The spectral gap from a supersymmetric partner

(a) On the line let W = (1/4) tanh³x + tanh x and H₋ = −d²/dx² + W² − W′. Its gap Δ is the slowest relaxation rate of the diffusion dX = −2W(X)dt + √2·dB. Bound Δ.
(b) As in (a), with W = (1/4) tanh³x + 3 tanh x.
(c) As in (a), with W = (1/4) tanh³x + 4 tanh x.

Bounds are rounded outwards (lower ones down, upper ones up). Percentages come from the rounded numbers as printed.

(a) With Q = d/dx + W, H₋ = Q†Q annihilates the normalizable exp(−∫W). QQ† has the same spectrum without that zero, so Δ is the lowest level of H = QQ† = −d²/dx² + V, with V = W² + W′. Put t = tanh x ∈ (−1, 1), so that t′ = 1 − t² and V = t⁶/16 − t⁴/4 + 3t²/4 + 1, which tends to 25/16 on the left and 25/16 on the right.

The Bakry–Émery bound Δ ≥ inf 2W′ says nothing, as 2W′ = −3t⁴/2 − t²/2 + 2 gets down to 0.

For real w(x), integrating ‖ψ′ + wψ‖² by parts gives H = A†A + U, with A = d/dx + w and U = V + w′ − w². As A†A ≥ 0, Δ ≥ inf U, and a number lies under U if the difference can be written with no negative term.

With w = at, U = t⁶/16 − t⁴/4 + (−a² − a + 3/4)t² + a + 1, and inf U is largest near a = 0.401. For w = 2t/5,
  w′ = 2/5 − 2t²/5 and w² = 4t²/25
  U = t⁶/16 − t⁴/4 + 19t²/100 + 7/5
  U − 7/5 = t⁶/16 − t⁴/4 + 19t²/100 = t²(1 − t²)(3/16 − t²/16) + t²/400 ≥ 0
so Δ ≥ 7/5 = 1.4.

With w = bt³ + at, U = (1/16 − b²)t⁶ − (2ab + 3b + 1/4)t⁴ + (−a² − a + 3b + 3/4)t² + a + 1, and inf U is largest near a = 0.417 and b = −0.0399. For w = 5t/12 − t³/24,
  w′ = t⁴/8 − 13t²/24 + 5/12 and w² = t⁶/576 − 5t⁴/144 + 25t²/144
  U = 35t⁶/576 − 13t⁴/144 + 5t²/144 + 17/12
  U − 17/12 = 35t⁶/576 − 13t⁴/144 + 5t²/144 = (35/576)t²(t² − 26/35)² + t²/840 ≥ 0
so Δ ≥ 17/12 > 1.41666.

No orthogonality is needed for an upper bound on the partner. Take ψ = φ = (sech x)^(3/8), so that ψ′/φ = −3t/8. Averaging over the normalized φ², (n + 3/4)⟨tⁿ⁺¹⟩ = n⟨tⁿ⁻¹⟩, so ⟨t²⟩ = 4/7, ⟨t⁴⟩ = 16/35 and ⟨t⁶⟩ = 64/161. Then
  kinetic = ⟨9t²/64⟩ = 9/112
  potential = ⟨t⁶/16 − t⁴/4 + 3t²/4 + 1⟩ = 4/161 − 4/35 + 3/7 + 1 = 154/115
and Δ ≤ 9/112 + 154/115 = 18283/12880 < 1.41949.

So 1.41666 ≤ Δ ≤ 1.41949, a gap of 0.20% of Δ itself. Numerically (uncertified) Δ ≈ 1.419379. On the same scale the lower bounds 1.40000 and 1.41666 miss it by 1.4% and 0.19%, and the upper by 0.0078%.

(b) Put t = tanh x ∈ (−1, 1), so that t′ = 1 − t² and V = t⁶/16 + 3t⁴/4 + 27t²/4 + 3, which tends to 169/16 on the left and 169/16 on the right.

The Bakry–Émery bound Δ ≥ inf 2W′ says nothing, as 2W′ = −3t⁴/2 − 9t²/2 + 6 gets down to 0.

With w = at, U = t⁶/16 + 3t⁴/4 + (−a² − a + 27/4)t² + a + 3, and inf U is largest near a = 2.20. For w = 11t/5,
  w′ = 11/5 − 11t²/5 and w² = 121t²/25
  U = t⁶/16 + 3t⁴/4 − 29t²/100 + 26/5
  U − 1293/250 = t⁶/16 + 3t⁴/4 − 29t²/100 + 7/250 = (t² − 1/5)²(t²/16 + 199/320) + (49/320)(t² − 1/7)² ≥ 0
so Δ ≥ 1293/250 = 5.172.

Take ψ = φ = (sech x)^(9/4), so that ψ′/φ = −9t/4. Averaging over the normalized φ², (n + 9/2)⟨tⁿ⁺¹⟩ = n⟨tⁿ⁻¹⟩, so ⟨t²⟩ = 2/11, ⟨t⁴⟩ = 4/55 and ⟨t⁶⟩ = 8/209. Then
  kinetic = ⟨81t²/16⟩ = 81/88
  potential = ⟨t⁶/16 + 3t⁴/4 + 27t²/4 + 3⟩ = 1/418 + 3/55 + 27/22 + 3 = 407/95
and Δ ≤ 81/88 + 407/95 = 43511/8360 < 5.2047.

So 5.1720 ≤ Δ ≤ 5.2047, a gap of 0.63% of Δ itself. Numerically (uncertified) Δ ≈ 5.20455. On the same scale the lower bound misses it by 0.63%, and the upper by 0.0029%.

(c) Put t = tanh x ∈ (−1, 1), so that t′ = 1 − t² and V = t⁶/16 + 5t⁴/4 + 51t²/4 + 4, which tends to 289/16 on the left and 289/16 on the right.

The Bakry–Émery bound Δ ≥ inf 2W′ says nothing, as 2W′ = −3t⁴/2 − 13t²/2 + 8 gets down to 0.

With w = at, U = t⁶/16 + 5t⁴/4 + (−a² − a + 51/4)t² + a + 4, and inf U is largest near a = 3.15. For w = 19t/6,
  w′ = 19/6 − 19t²/6 and w² = 361t²/36
  U = t⁶/16 + 5t⁴/4 − 4t²/9 + 43/6
  U − 57/8 = t⁶/16 + 5t⁴/4 − 4t²/9 + 1/24 = (32/27)(t² − 3/16)² + t⁶/16 + 7t⁴/108 ≥ 0
so Δ ≥ 57/8 = 7.125.

Take ψ = φ = (sech x)^(13/4), so that ψ′/φ = −13t/4. Averaging over the normalized φ², (n + 13/2)⟨tⁿ⁺¹⟩ = n⟨tⁿ⁻¹⟩, so ⟨t²⟩ = 2/15, ⟨t⁴⟩ = 4/95 and ⟨t⁶⟩ = 8/437. Then
  kinetic = ⟨169t²/16⟩ = 169/120
  potential = ⟨t⁶/16 + 5t⁴/4 + 51t²/4 + 4⟩ = 1/874 + 1/19 + 17/10 + 4 = 12572/2185
and Δ ≤ 169/120 + 12572/2185 < 7.1622.

So 7.1250 ≤ Δ ≤ 7.1622, a gap of 0.52% of Δ itself. Numerically (uncertified) Δ ≈ 7.16175. On the same scale the lower bound misses it by 0.51%, and the upper by 0.0063%.